Freezing one spin at a time: a lower bound for a 12-site piece of the triangular lattice in the Hubbard model

The sites, with one orbital each, lie on a triangular grid:

   1   2   3
 4   5   6   7   8   9
          10  11  12

The 21 nearest-neighbour bonds are 1–2–3, 4–5–6–7–8–9, 10–11–12, 1–4, 1–5, 2–5, 2–6, 3–6, 3–7, 6–10, 7–10, 7–11, 8–11, 8–12 and 9–12. The Hamiltonian is H = −t Σ hᵢⱼ + U Σ nᵢ↑nᵢ↓, where hᵢⱼ = Σσ (c†ᵢσ cⱼσ + h.c.) hops along a bond. Here t = 1 and U = 3, so energies are in units of t.

We bound E₀, the lowest energy of this finite lattice model with 10 electrons, from below using only 12×12 matrices.

Bounds are rounded outwards (lower ones down, upper ones up), unless marked “about”. Gaps and percentages come from the printed numbers.

The one-electron levels are −3.811, −2.922, −1.824, −0.786, 0.160, 0.294, 0.772, 0.800, 1.498, 1.677, 2.044 and 2.100, so 10 free electrons close a shell below a gap of 0.134. Minimizing the one-body part and the interaction separately gives about −18.37. From above, the best determinant found, which breaks spin symmetry with |n↑ − n↓| up to 0.56, gives −12.388 and a Lanczos vector of spin 0 over 627,264 determinants gives E₀ ≤ −13.436, a correlation energy of 1.048.

Every multiplet has a state with five electrons of each spin. Write H = H↑ + H↓, where H↑ has the up spins' one-body terms and half of the interaction. The down electrons don't move in H↑ (a Falicov–Kimball model), so its minimum is found by freezing them on five sites, raising those by 1.5, and filling the lowest five levels. H↓ has the same minimum. There are 792 patterns, in 396 symmetry classes, and all were bounded in interval arithmetic in 0.01 s. These are the lowest eight and the highest two. A bond is cut if just one of its ends holds a frozen electron.

frozen on | equivalent patterns | bonds cut | moving electrons there | energy ≥
{1, 5, 6, 9, 11} | 2 | 14 | 0.98 | −7.1981
{1, 6, 8, 9, 11} | 2 | 14 | 0.96 | −7.1944
{1, 2, 4, 7, 12} | 2 | 13 | 0.96 | −7.1670
{2, 4, 5, 7, 8} | 2 | 13 | 0.99 | −7.1475
{1, 3, 5, 8, 10} | 2 | 15 | 0.92 | −7.1410
{1, 5, 8, 9, 11} | 2 | 11 | 1.03 | −7.1366
{1, 2, 4, 7, 8} | 2 | 12 | 0.99 | −7.1253
{1, 2, 7, 8, 12} | 2 | 13 | 1.02 | −7.1236
{2, 3, 6, 7, 11} | 2 | 9 | 1.43 | −6.5187
{2, 3, 6, 10, 11} | 2 | 9 | 1.31 | −6.4820

With {1, 5, 6, 9, 11} frozen, the filled levels are −3.321, −2.307, −1.319, −0.542 and 0.291, and the next is 0.852. Before rounding, the filled levels add up to the table's first energy, so E₀ ≥ 2×(−7.1981) = −14.3962. That closes 81% of the distance from −18.37 to the upper bound and leaves 92% of the correlation energy.

Nothing yet makes the frozen and the moving electrons share one density, as the two spins do at Sᶻ = 0 in any multiplet. Adding Σ wᵢ(nᵢ↑ − nᵢ↓) to H↑ and subtracting it from H↓ leaves H unchanged, and keeps the halves mirror images. A moving electron now pays wᵢ and a frozen one −wᵢ. The table gives mean densities per spin and site for the pattern above, each rounded on its own, and tuned values of w, with w₁ = 0.

equivalent sites | frozen | moving | trial state | w
1, 12 | 1/2 | 0.35 | 0.40 | 0
2, 11 | 1/2 | 0.38 | 0.39 | 0.02
3, 10 | 0 | 0.63 | 0.48 | 0.09
4, 9 | 1/2 | 0.43 | 0.42 | 0.09
5, 8 | 1/2 | 0.34 | 0.39 | 0
6, 7 | 1/2 | 0.37 | 0.43 | 0.04

lowest patterns now | bonds cut | filled levels' sum ≥ | Σw over the pattern | energy ≥
{2, 4, 7, 8, 9} | 13 | −6.8753 | 0.24 | −7.1153
{1, 3, 6, 9, 11} | 15 | −6.8752 | 0.24 | −7.1152
{1, 5, 6, 9, 11} | 14 | −6.9647 | 0.15 | −7.1147
{2, 4, 5, 9, 11} | 12 | −6.8922 | 0.22 | −7.1122
{3, 5, 6, 8, 10} | 13 | −6.8919 | 0.22 | −7.1119
{1, 6, 8, 9, 11} | 14 | −6.9581 | 0.15 | −7.1081

So E₀ ≥ 2×(−7.1153) = −14.2306, and the gap shrinks by 17%, to 76% of the correlation energy. For other U and electron numbers N the same steps give:

U | N | a lowest pattern at w = 0 | bonds cut | E₀ ≥ | with tuned w | E₀ ≤ (determinant)
−4 | 10 | {2, 4, 6, 9, 11} | 15 | −30.832 | −30.626 | −28.191
0.5 | 10 | {1, 2, 5, 11, 12} | 10 | −17.514 | −17.412 | −17.298
2 | 10 | {1, 5, 6, 9, 11} | 14 | −15.467 | −15.298 | −14.233
4 | 10 | {1, 6, 8, 9, 11} | 14 | −13.506 | −13.362 | −10.955
8 | 10 | {1, 2, 4, 7, 12} | 13 | −11.212 | −11.103 | −7.742
16 | 10 | {1, 2, 4, 9, 11} | 11 | −9.361 | −9.214 | −5.570
3 | 4 | {4, 9} | 4 | −13.153 | −12.682 | −12.362
3 | 6 | {3, 4, 9} | 7 | −15.874 | −15.430 | −14.806
3 | 8 | {1, 6, 9, 11} | 14 | −15.885 | −15.878 | −14.681
3 | 12 | {1, 5, 6, 7, 8, 12} | 14 | −11.938 | −11.238 | −9.089
3 | 14 | {1, 2, 5, 6, 7, 10, 11} | 8 | −7.158 | −6.577 | −4.712
3 | 16 | {2, 3, 5, 6, 7, 8, 10, 11} | 6 | −0.944 | −0.264 | 1.137